A relativistic kinetic energy with a quadratic-plus-cubic potential in three dimensions

(a) A particle in three dimensions has H = √(p² + M²) + V with M = 0 and V = r³ + r²/2 (ħ = c = 1). Enclose its lowest energy E₀.
(b) Enclose its lowest energy E₀ with angular momentum ℓ = 1. The rest is as in (a).
(c) Enclose its lowest energy E₀ with angular momentum ℓ = 2. The rest is as in (a).

Bounds are rounded outwards (lower ones down, upper ones up), and Kato's constant is rounded down. Gaps and percentages come from the rounded numbers as printed.

(a) As e^(−t|p|) preserves positivity, Barta's |p| ≥ (|p|φ)/φ holds for φ > 0. On the Poisson kernel b(b² + r²)^(−2), and on its integral over b, |p| acts as −∂/∂b.

Kato's inequality has the constant 2/π > 5/8 here, so |p| ≥ (5/8)/r. With U = V + (5/8)/r,
  r(U − 11/8) = r⁴ + r³/2 − 11r/8 + 5/8 = (r − 1/2)²(r² + 3r/2 + 1/4) + (r − 3/4)² ≥ 0
so E₀ ≥ 11/8 = 1.375.

φ = (4/9 + r²)^(−1) gives |p| ≥ (4/3)/(4/9 + r²). With U = V + (4/3)/(4/9 + r²),
  (9r² + 4)(U − 2) = 9r⁵ + 9r⁴/2 + 4r³ − 16r² + 4 = r(r − 2/3)²(9r² + 33r/2 + 22) + 6(r − 22/27)² + 4/243 ≥ 0
so E₀ ≥ 2.

φ = (1 + r²)^(−2) gives |p| ≥ (3 − r²)/(1 + r²). With U = V + (3 − r²)/(1 + r²),
  (r² + 1)(U − 9/4) = r⁵ + r⁴/2 + r³ − 11r²/4 + 3/4 = (r − 3/4)²(r³ + 2r² + 55r/16 + 2293/1792) + (3/1792)(r − 17/4)² ≥ 0
so E₀ ≥ 9/4 = 2.25.

Upper bound. The state ψ = e^(−a²r²/2) has ⟨H⟩ = 2a/√π + 4/(√π·a³) + 3/(4a²). That is least near a = 1.69, and a = 5/3 gives E₀ ≤ 10/(3√π) + 108/(125√π) + 27/100 < 2.639.

So 2.250 ≤ E₀ ≤ 2.639, a gap of 15% of the height above M + min V (2.64). Numerically (uncertified) E₀ ≈ 2.6355. On the same scale the lower bounds 1.375, 2.000 and 2.250 miss it by 48%, 24% and 15%, and the upper by 0.13%.

(b) Writing ψ = rYf(r), with Y a spherical harmonic, makes f a radial function in 5 dimensions, on which |p| acts as it does there. On the Poisson kernel b(b² + r²)^(−3), and on its integral over b, |p| acts as −∂/∂b.

Kato's inequality has the constant π/2 > 25/16 here, so |p| ≥ (25/16)/r. With U = V + (25/16)/r,
  r(U − 11/4) = r⁴ + r³/2 − 11r/4 + 25/16 = (r − 3/4)²(r² + 2r + 2) + (7/16)(r − 1)² ≥ 0
so E₀ ≥ 11/4 = 2.75.

φ = (1 + r²)^(−2) gives |p| ≥ 4/(1 + r²). With U = V + 4/(1 + r²),
  (r² + 1)(U − 13/4) = r⁵ + r⁴/2 + r³ − 11r²/4 + 3/4 = (r − 3/4)²(r³ + 2r² + 55r/16 + 2293/1792) + (3/1792)(r − 17/4)² ≥ 0
so E₀ ≥ 13/4 = 3.25.

φ = (1 + r²)^(−3) gives |p| ≥ (5 − r²)/(1 + r²). With U = V + (5 − r²)/(1 + r²),
  (r² + 1)(U − 137/40) = r⁵ + r⁴/2 + r³ − 157r²/40 + 63/40 = (r − 9/10)²(r³ + 23r²/10 + 350r/81 + 35/18) + 73r³/8100 + 17r²/375 ≥ 0
so E₀ ≥ 137/40 = 3.425.

Upper bound. The state f = e^(−a²r²/2) has ⟨H⟩ = 8a/(3√π) + 8/(√π·a³) + 5/(4a²). That is least near a = 1.87, and a = 2 gives E₀ ≤ 16/(3√π) + 1/√π + 5/16 = 5/16 + 19/(3√π) < 3.886.

So 3.425 ≤ E₀ ≤ 3.886, a gap of 12% of the height above M + min V (3.86). Numerically (uncertified) E₀ ≈ 3.8598. On the same scale the lower bounds 2.750, 3.250 and 3.425 miss it by 29%, 16% and 11%, and the upper by 0.68%.

(c) Writing ψ = r²Yf(r), with Y a spherical harmonic, makes f a radial function in 7 dimensions, on which |p| acts as it does there. On the Poisson kernel b(b² + r²)^(−4), and on its integral over b, |p| acts as −∂/∂b.

Kato's inequality has the constant 8/π > 5/2 here, so |p| ≥ (5/2)/r. With U = V + (5/2)/r,
  r(U − 245/64) = r⁴ + r³/2 − 245r/64 + 5/2 = (r − 7/8)²(r² + 9r/4 + 203/64) + 293/4096 ≥ 0
so E₀ ≥ 245/64 > 3.82.

φ = (1 + r²)^(−3) gives |p| ≥ 6/(1 + r²). With U = V + 6/(1 + r²),
  (r² + 1)(U − 177/40) = r⁵ + r⁴/2 + r³ − 157r²/40 + 63/40 = (r − 9/10)²(r³ + 23r²/10 + 350r/81 + 35/18) + 73r³/8100 + 17r²/375 ≥ 0
so E₀ ≥ 177/40 > 4.42.

φ = (25/16 + r²)^(−4) gives |p| ≥ (35/4 − 4r²/5)/(25/16 + r²). With U = V + (35/4 − 4r²/5)/(25/16 + r²),
  (16r² + 25)(U − 68/15) = 16r⁵ + 8r⁴ + 25r³ − 437r²/6 + 80/3 = (r − 7/8)²(16r³ + 36r² + 303r/4 + 181/6) + 2(r − 4/3)² + 33r/256 + 17/1152 ≥ 0
so E₀ ≥ 68/15 > 4.53.

Upper bound. The state f = e^(−a²r²/2) has ⟨H⟩ = 16a/(5√π) + 64/(5√π·a³) + 7/(4a²). That is least near a = 2.00, and a = 2 gives E₀ ≤ 32/(5√π) + 8/(5√π) + 7/16 = 7/16 + 8/√π < 4.96.

So 4.53 ≤ E₀ ≤ 4.96, a gap of 8.7% of the height above M + min V (4.95). Numerically (uncertified) E₀ ≈ 4.950. On the same scale the lower bounds 3.82, 4.42 and 4.53 miss it by 23%, 11% and 8.5%, and the upper by 0.20%.